The vertical singlet–triplet gap of tetrachloroethylene, by partitioning

Tetrachloroethylene, C₂Cl₄, has the SMILES ClC(Cl)=C(Cl)Cl, whose order numbers its heavy atoms. It is held planar, with these (y, z) in Å and their images under y → −y and z → −z: Cl1 (−1.45, 1.57), C2 (0, 0.67). Ĥ is the Coulomb Hamiltonian of 36 electrons (44 more are frozen) in 20 orbitals: 6ag² 6b₁u² 5b₂u² 5b₃g² 7ag² 7b₁u² 8ag² 6b₂u² 2b₃u² 6b₃g² 2b₂g² 9ag² 8b₁u² 2b₁g² 7b₂u² 2au² 7b₃g² 3b₃u² of Hartree–Fock (RHF) in cc-pVDZ, and the lowest 2 of the 6 virtual combinations closest to the STO-3G space. Its rounded integrals define a finite-basis problem, not the continuum one. Energies are in mEh, with totals counted from E(RHF) = −1913.693 Eh. The Fock levels are 6ag −1274, 6b₁u −1200, 5b₂u −1148, 5b₃g −1119, 7ag −987, 7b₁u −753, 8ag −683, 6b₂u −671, 2b₃u −621, 6b₃g −581, 2b₂g −535, 9ag −512, 8b₁u −502, 2b₁g −500, 7b₂u −493, 2au −484, 7b₃g −450, 3b₃u −363, 3b₂g 201 and 8b₂u 262. Percentages are uncertified weights of vectors in excitations i → a of the RHF determinant (only the largest are listed). The active orbitals are then relaxed to minimize the mean energy of the two states below (CASSCF), and keep their names.

Bound G = E(triplet) − E(singlet) between the lowest states of each spin in these orbitals (labels in D₂h), from growing sets of perturbatively selected configurations. Bounds are rounded outwards. Widths are taken from the printed bounds; other table entries, intermediate steps and diagnostics use unrounded values.

As an exception, the bounds on G come from the printed bounds on the two energies. The Ritz bound U is rounded up.

Each set starts from the heaviest configuration in its spin's lowest state, as found by an untimed diagonalization. The kept configurations give a Ritz bound U, with residual r. Replacing Ĥ's block among the others by anything smaller gives a lower bound, as a small Schur complement. Two choices are a flat floor q, and a scaled diagonal U + κ(D − U), with D each configuration's mean energy. The best q and κ are found from that whole block, and proved by Cholesky factorizations. For small r, the scaled bound is usually about U − e₂/κ, where e₂ = Σr²/(D − U) is the second-order correction.

The singlet (1790 ¹Ag states) starts from RHF's occupations. Its largest second-order terms are 12.5 (3b₃u² → 3b₂g²), 7.80 (2b₃u 3b₃u → 3b₂g²) and 3.50 (2b₃u² → 3b₂g²). With a residual norm of 193.81 and q = 392, the flat bound is 197.25 − √(194.75² + 193.81²) ≈ −77.6.
kept | ms | U | ‖r‖ | q | flat bound | e₂ | κ | scaled bound | state that limits κ
1 | 1900 | 2.5 | 194 | 392 | −77.6 | 39.1 | 0.64 | −52.8 | 28% 7b₃g² → 3b₂g²
7 | 1700 | −29.1 | 115 | 416 | −57.3 | 8.52 | 0.65 | −42.1 | 28% 7b₃g² → 3b₂g²
28 | 1700 | −34.5 | 74.4 | 432 | −46.9 | 3.05 | 0.65 | −39.4 | 28% 7b₃g² → 3b₂g²
108 | 1600 | −37.11 | 28.2 | 442 | −38.92 | 0.354 | 0.65 | −37.69 | 28% 7b₃g² → 3b₂g²
317 | 1900 | −37.450 | 9.02 | 1060 | −37.529 | 0.0308 | 0.66 | −37.500 | 25% 7ag 8b₁u 7b₃g → 3b₂g² 8b₂u
807 | 3600 | −37.480 | 2.02 | 1090 | −37.486 | 0.00136 | 0.66 | −37.484 | 27% 7ag 8b₁u 7b₃g → 3b₂g² 8b₂u
With 317 kept, the scaled bound is 0.018 under the uncertified −37.482, and the flat one 0.047. Plain U − e₂ is no bound: with 1 kept it gives −36.6, above that −37.482.

The triplet (2274 ³B₁u states) starts from 3b₃u → 3b₂g. Its largest second-order terms are 37.0 (2b₃u → 3b₂g), 4.77 (6b₂u 2b₃u → 3b₂g 8b₂u) and 2.40 (6b₂u 3b₃u → 3b₂g 8b₂u). With a residual norm of 191.12 and q = 384, the flat bound is 270.16 − √(113.84² + 191.12²) > 47.6.
kept | ms | U | ‖r‖ | q | flat bound | e₂ | κ | scaled bound | state that limits κ
1 | 4900 | 156.4 | 191 | 384 | 47.6 | 59.6 | 0.56 | 77.6 | 63% 7b₃g → 8b₂u
8 | 5100 | 120.6 | 132 | 399 | 67.5 | 11.8 | 0.58 | 100.5 | 59% 7b₃g → 8b₂u
32 | 6300 | 113.4 | 84.0 | 399 | 89.3 | 4.23 | 0.58 | 106.0 | 58% 7b₃g → 8b₂u
128 | 5900 | 109.6 | 33.0 | 407 | 105.2 | 0.606 | 0.59 | 108.4 | 55% 7b₃g → 8b₂u
390 | 3500 | 108.951 | 7.68 | 741 | 108.847 | 0.0254 | 0.66 | 108.909 | 13% 7ag 8b₁u 7b₂u → 3b₂g² 8b₂u
1023 | 6600 | 108.925 | 1.36 | 1007 | 108.921 | 0.000656 | 0.66 | 108.922 | 16% 7ag 8b₁u 7b₂u → 3b₂g² 8b₂u
With 390 kept, the scaled bound is 0.015 under the uncertified 108.924, and the flat one 0.077. Plain U − e₂ is no bound: with 32 kept it gives 109.17, above that 108.924. Ignoring the signs outside the kept 390, as Gershgorin's discs do, would cut κ from 0.66 to −0.23.

Factorizations show that no other symmetry of either spin in this space falls below its bound. Row by row, with the better lower bound, G lies in [75.1, 209.2], [129.6, 162.7], [140.5, 152.8], [145.51, 147.29], [146.359, 146.451] and [146.402, 146.409]. The last is [3.9838, 3.9840] eV, with a width of 0.0048% of the uncertified |G| = 146.4 mEh. In this space the singlet is lower, as row 1 is the first to show.